Entropy of ternary arrays with restricted plaquette sums

Each site of the infinite square lattice holds 0, 1 or 2, and every 2×2 block must sum to 0, 2 or 4. All such arrays have weight 1. Bound κ = lim Z^(1/N), where Z sums these weights on a rectangle of N sites with free boundaries. The entropy per site is ln κ.

Bounds are rounded outwards (lower ones down, upper ones up). Gaps and percentages come from the printed numbers.

Let λₙ and μₙ be the growth factors of Z per row on an open strip and on a cylinder, with rows of n sites. Building Z column by column instead uses a matrix S that is symmetric, because the weights are mirror symmetric. Rayleigh's principle for S, with half of a strip as trial vector, gives κ^(n−m) ≥ λₙ/λₘ for odd m < n, and tr Sⁿ gives κⁿ ≤ μₙ for even n (Calkin–Wilf).

Each growth factor is the top eigenvalue of a transfer matrix T. Rows equivalent under spatial symmetry form one class, as do those joined by a slash, which continue alike. Entry (i, j) sums the weights of all rows of class j that can follow one of class i. Rows that are forbidden, or that nothing can follow, are left out.

Strip of 1, on 0, 1, 2: T = [1 1 1; 1 1 1; 1 1 1], so λ₁ = 3.
Strip of 2, on 00, 01, 02/11, 12, 22: T = [1 0 3 0 1; 0 2 0 2 0; 1 0 3 0 0; 0 2 0 0 0; 1 0 0 0 0] has the characteristic factor x³ − 4x² − x + 3, so λ₂ ≈ 4.0644. Closing it changes nothing, so μ₂ = λ₂.
Strip of 3, on 000, 001, 002, 010/101, 011/102, 012, 020/111/202, 021/112, 022, 121/212, 122, 222: T = [1 0 2 0 0 0 3 0 2 0 0 1; 0 1 0 0 2 0 0 2 0 0 1 0; 1 0 2 0 0 0 3 0 1 0 0 0; 0 0 0 2 0 2 0 0 0 2 0 0; 0 1 0 0 2 0 0 2 0 0 0 0; 0 0 0 2 0 1 0 0 0 0 0 0; 1 0 2 0 0 0 3 0 0 0 0 0; 0 1 0 0 2 0 0 0 0 0 0 0; 1 0 1 0 0 0 0 0 0 0 0 0; 0 0 0 2 0 0 0 0 0 0 0 0; 0 1 0 0 0 0 0 0 0 0 0 0; 1 0 0 0 0 0 0 0 0 0 0 0] has the characteristic factor x⁵ − 6x⁴ − 4x³ + 15x² + x − 3, so λ₃ ≈ 6.2540.
Cylinder of 3, on 000, 001, 002, 011, 012, 022, 111, 112, 122, 222: T = [1 0 3 0 0 3 1 0 0 1; 0 1 0 1 2 0 0 1 1 0; 1 0 3 0 0 1 1 0 0 0; 0 1 0 1 2 0 0 1 0 0; 0 1 0 1 1 0 0 0 0 0; 1 0 1 0 0 0 0 0 0 0; 1 0 3 0 0 0 1 0 0 0; 0 1 0 1 0 0 0 0 0 0; 0 1 0 0 0 0 0 0 0 0; 1 0 0 0 0 0 0 0 0 0] has the characteristic factor x⁵ − 5x⁴ − 5x³ + 12x² + x − 1, so μ₃ ≈ 5.5073.
Cylinder of 4, on 0000, 0001, 0002, 0011, 0012, 0022, 0101, 0102/0111, 0112, 0121, 0122, 0202/1111, 0212/1112, 0222, 1122, 1212, 1222, 2222: T = [1 0 4 0 0 4 0 0 0 0 0 3 0 4 0 0 0 1; 0 1 0 0 2 0 0 2 0 0 2 0 2 0 0 0 1 0; 1 0 4 0 0 2 0 0 0 0 0 3 0 1 0 0 0 0; 0 0 0 2 0 0 0 0 4 0 0 0 0 0 1 0 0 0; 0 1 0 0 1 0 0 2 0 0 1 0 0 0 0 0 0 0; 1 0 2 0 0 1 0 0 0 0 0 0 0 0 0 0 0 0; 0 0 0 0 0 0 2 0 0 4 0 0 0 0 0 2 0 0; 0 1 0 0 2 0 0 2 0 0 0 0 2 0 0 0 0 0; 0 0 0 2 0 0 0 0 2 0 0 0 0 0 0 0 0 0; 0 0 0 0 0 0 2 0 0 1 0 0 0 0 0 0 0 0; 0 1 0 0 1 0 0 0 0 0 0 0 0 0 0 0 0 0; 1 0 4 0 0 0 0 0 0 0 0 3 0 0 0 0 0 0; 0 1 0 0 0 0 0 2 0 0 0 0 0 0 0 0 0 0; 1 0 1 0 0 0 0 0 0 0 0 0 0 0 0 0 0 0; 0 0 0 1 0 0 0 0 0 0 0 0 0 0 0 0 0 0; 0 0 0 0 0 0 2 0 0 0 0 0 0 0 0 0 0 0; 0 1 0 0 0 0 0 0 0 0 0 0 0 0 0 0 0 0; 1 0 0 0 0 0 0 0 0 0 0 0 0 0 0 0 0 0] has the characteristic factor x⁶ − 9x⁵ − 6x⁴ + 65x³ − 22x² − 28x + 3, so μ₄ ≈ 8.8880.

Each eigenvalue lies between a Rayleigh quotient and the largest ratio (Tv)ᵢ/vᵢ of a positive vector (Collatz–Wielandt), and what follows uses those enclosures unrounded, or the exact values. The table takes the best m, and gives the least gap so far in ln κ over the entropy, Δ ≈ 0.522 per site.
n | m | κ ≥ | κ ≤ | gap/Δ | time
2 | 1 | 1.3548 | 2.0161 | 76% | <0.01 s
3 | 1 | 1.4438 | – | 64% | <0.01 s
4 | 3 | 1.5625 | 1.7267 | 19% | <0.01 s
5 | 3 | 1.5932 | – | 15% | <0.01 s
6 | 5 | 1.6472 | 1.6930 | 5.3% | 0.01 s
7 | 5 | 1.6563 | – | 4.2% | 0.01 s
8 | 7 | 1.6740 | 1.6870 | 1.5% | 0.1 s
9 | 7 | 1.6766 | – | 1.2% | 0.1 s
10 | 9 | 1.6819 | 1.6857 | 0.43% | 1 s
11 | 9 | 1.6826 | – | 0.35% | 1 s
12 | 11 | 1.6842 | 1.6854 | 0.14% | 13 s

Altogether 0.52129 ≤ ln κ ≤ 0.52201. Averaging each interaction independently, like Pauling, gives κ ≈ 3 × 10/27 = 1.1111, whose logarithm lies 80% of Δ below the lower bound.